Weighted clusters for the mixed-field Ising antiferromagnet on the star lattice, J = (1, 1), g = 1.5, h = 0.6

Spins 1/2 with Pauli matrices X, Y, Z sit on the infinite star lattice (3.12²). Its 2D cell has six sites (A1 to A6), and A6(0,−1) is A6 shifted by (0,−1) cells. Each cell's nine bonds form two symmetry classes:
class 1, J₁ = 1: A1–A2, A1–A3, A2–A3, A4–A5, A4–A6, A5–A6 (making triangles)
class 2, J₂ = 1: A1–A6(0,−1), A2–A4, A3–A5(−1,0) (making dimers)
H = Σ J ZᵢZⱼ − h Σ Xᵢ − g Σ Zᵢ counts each bond once, with g = 1.5 and h = 0.6. Bound the ground-state energy per site, e.

Bounds are rounded outwards (lower ones down, upper ones up), and a tiny safety margin can shift even round values. Unless stated otherwise, gaps and percentages come from the printed numbers.

Let z₁, z₂ be the means of ⟨ZZ⟩ over each class, x that of ⟨X⟩ over the sites and m that of ⟨Z⟩ over the sites. Then e = z₁ + 0.5 z₂ − 0.6 x − 1.5 m. A site's X term anticommutes with its half of its bonds plus its Z term, of norm 3. Their squares add, so e ≥ −√(0.6² + 3²) ≥ −3.0595.

Any state bounds e from above. These repeat a unit along the given cell vectors, perhaps with commuting or disjoint gates on top, so that interval arithmetic can evaluate them on the infinite lattice.
optimized unit | repeated by | e ≤
six unentangled spins | (1,0) (0,1) | −1.1489
six spins with 9 commuting gates exp(−iθSᶻSᶻ), one a bond, in local axes | (1,0) (0,1) | −1.1874
one 12-site cluster | (1,0) (1,−2) | −1.2011
one 12-site cluster joined by three 4-site gates | (1,0) (1,−2) | −1.2126

For Anderson's cluster bound, spread one cell's total couplings, 6 for z₁, 3 for z₂, −3.6 for x and −9 for m, over the matching terms in a cluster, to make an operator W. Averaged over its symmetry copies, ⟨W⟩ = 6e in the ground state, so e ≥ λ/6 for its lowest eigenvalue λ. The weights can be tuned, and other terms added with weights that cancel over equivalent places, since neither changes that average. These are six of 39 clusters tried with tuned weights, each the best trade-off of bound and simplicity in its size range, except III, picked as a weaker contrast:
I, A1 with two of its three neighbours and two further sites: A1, A2, A3, A4, A5(−1,0)
II, a class-1 triangle with its three neighbours: A1, A2, A3, A4, A5(−1,0), A6(0,−1)
III, a class-2 bond with its four neighbours: A1, A6(0,−1), A2, A3, A4(0,−1), A5(0,−1)
IV, A1 with its three neighbours and four further sites: A1, A6(0,−1), A2, A3, A4(0,−1), A5(0,−1), A4, A5(−1,0)
V, a class-2 bond with its four neighbours and four further sites: A1, A6(0,−1), A2, A3, A4(0,−1), A5(0,−1), A4, A2(0,−1), A5(−1,0), A3(1,−1)
VI, a class-1 triangle with its three neighbours and six further sites: A1, A2, A3, A4, A5(−1,0), A6(0,−1), A5, A6, A4(−1,0), A4(0,−1), A5(0,−1), A6(−1,0)

The table has certified lower bounds on e, with the number of free weights in brackets. The gap is from a row's best bound to the best trial state's energy, relative to that energy's magnitude, 1.2126.
cluster | sites | bonds by class | equal weights | tuned weights | added pair terms | added three-site terms | gap | seconds
I | 5 | 3+2 | −1.4560 | −1.2411 (5) | −1.2304 (15) | −1.2302 (37) | 1.5% | 0.2
II | 6 | 3+3 | −1.4092 | −1.2331 (2) | −1.2302 (3) | none free | 1.5% | 0.2
III | 6 | 6+1 | −1.5031 | −1.2426 (3) | −1.2332 (7) | −1.2326 (11) | 1.6% | 0.2
IV | 8 | 6+3 | −1.4333 | −1.2305 (12) | −1.2259 (50) | not run | 1.1% | 2
V | 10 | 6+5 | −1.3730 | −1.2279 (6) | −1.2242 (29) | −1.2238 (121) | 0.92% | 12
VI | 12 | 12+3 | −1.4610 | −1.2274 (6) | −1.2247 (21) | not run | 1.0% | 21
On V, tuned weights close 90% of the gap from −1.3730, added pair terms 2.3% and added three-site terms 0.25%.

Number the sites of V from 1 to 10. Each row's terms share its weight evenly.
for | terms | equal weight | mean in a ground state of that W | tuned weight
z₁ | 1–3, 1–4, 2–5, 2–6 | 4 | −0.247 | 4.24
z₁ | 3–4, 5–6 | 2 | −0.424 | 1.76
z₂ | 1–2 | 0.6 | −0.097 | 1.4
z₂ | 3–7, 4–9, 5–8, 6–10 | 2.4 | −0.069 | 1.6
x | 1, 2 | −0.72 | 0.616 | −1.65
x | 3, 4, 5, 6 | −1.44 | 0.710 | −1.93
x | 7, 8, 9, 10 | −1.44 | 0.493 | −0.02
m | 1, 2 | −1.8 | 0.432 | −3.78
m | 3, 4, 5, 6 | −3.6 | 0.060 | −4.11
m | 7, 8, 9, 10 | −3.6 | 0.835 | −1.11
Equal weights let m be 0.060 on site 3 but 0.835 on the equivalent site 7. Tuning gives these two terms the weights −1.0 and −0.28, and both means become 0.269 in a mixture of the tuned W's lowest states. With these rounded weights, interval Cholesky factorization proves W ≥ −7.3671, so e ≥ −1.2279.

That optimum still tells apart operators that the lattice makes equivalent. Added terms equalize the sets (a), (b) and (c) in turn, each the best of up to four tried, using four of the 23 further free weights.
set | added terms | mean just before its turn | weight
(a) | Z₁Z₈, Z₁Z₁₀, Z₂Z₇, Z₂Z₉ | −0.031 | 0.03
(a) | Z₇Z₉, Z₈Z₁₀ | −0.365 | −0.03
(b) | X₁Z₂, Z₁X₂ | 0.364 | 0.04
(b) | X₃Z₇, X₄Z₉, X₅Z₈, X₆Z₁₀ | 0.341 | −0.28
(b) | Z₃X₇, Z₅X₈, Z₄X₉, Z₆X₁₀ | 0.411 | 0.24
(c) | Y₁Y₂ | 0.223 | −0.12
(c) | Y₃Y₇, Y₄Y₉, Y₅Y₈, Y₆Y₁₀ | 0.261 | 0.12
The ten earlier weights are now 4.17, 1.83, 1.24, 1.76, −1.59, −1.75, −0.26, −3.58, −4.32, −1.1. With this rounding, W ≥ −7.3525, so e ≥ −1.2255, a gain of 0.0024. With unrounded weights, the three steps bring 29%, 57% and 14% of the gain. The table's −1.2242 comes from a separate certificate, with all 29 free weights tuned to seven decimals.

The best lower bound is the table's entry for V with added three-site terms, whose certificate isn't printed. So −1.2238 ≤ e ≤ −1.2126, which is 0.0637 to 0.0749 below the unentangled state's −1.1489. Diagonalizing 12 sites with periods (1,0) (1,−2) gives an uncertified −1.2250, which the lower bound rules out for the infinite lattice.
uncertified mean | optimum of cluster V | best trial state | difference × coefficient in e
z₁ | −0.2575 | −0.2558 | 0.0017
z₂ | −0.4007 | −0.3907 | 0.0050
x | 0.6024 | 0.5877 | 0.0088
m | 0.2697 | 0.2726 | −0.0044
The last column adds up to 0.0111, which differs from cluster V's gap of 0.0112 owing to rounding.

Retuning cluster V, without added terms, at other values of h gives these bounds, beside its uncertified means:
h | e ≥ | z₁ | z₂ | x | m
0 | −1.0001 | −0.33 | −0.33 | 0.00 | 0.33
0.2 | −1.0351 | −0.32 | −0.39 | 0.32 | 0.30
0.4 | −1.1176 | −0.30 | −0.42 | 0.49 | 0.28
0.8 | −1.3586 | −0.22 | −0.36 | 0.70 | 0.27
1 | −1.5052 | −0.18 | −0.30 | 0.76 | 0.27
1.4 | −1.8296 | −0.13 | −0.22 | 0.85 | 0.27
Used as a trial state at another h, the original ground state has energy e + (−x)(h − 0.6), which can't be below that row's bound. Since e ≤ −1.2126, h = 0.8 gives x ≤ (−1.3586 + 1.2126)/(−0.2) ≤ 0.730 and h = 0.4 gives x ≥ (−1.1176 + 1.2126)/0.2 ≥ 0.475.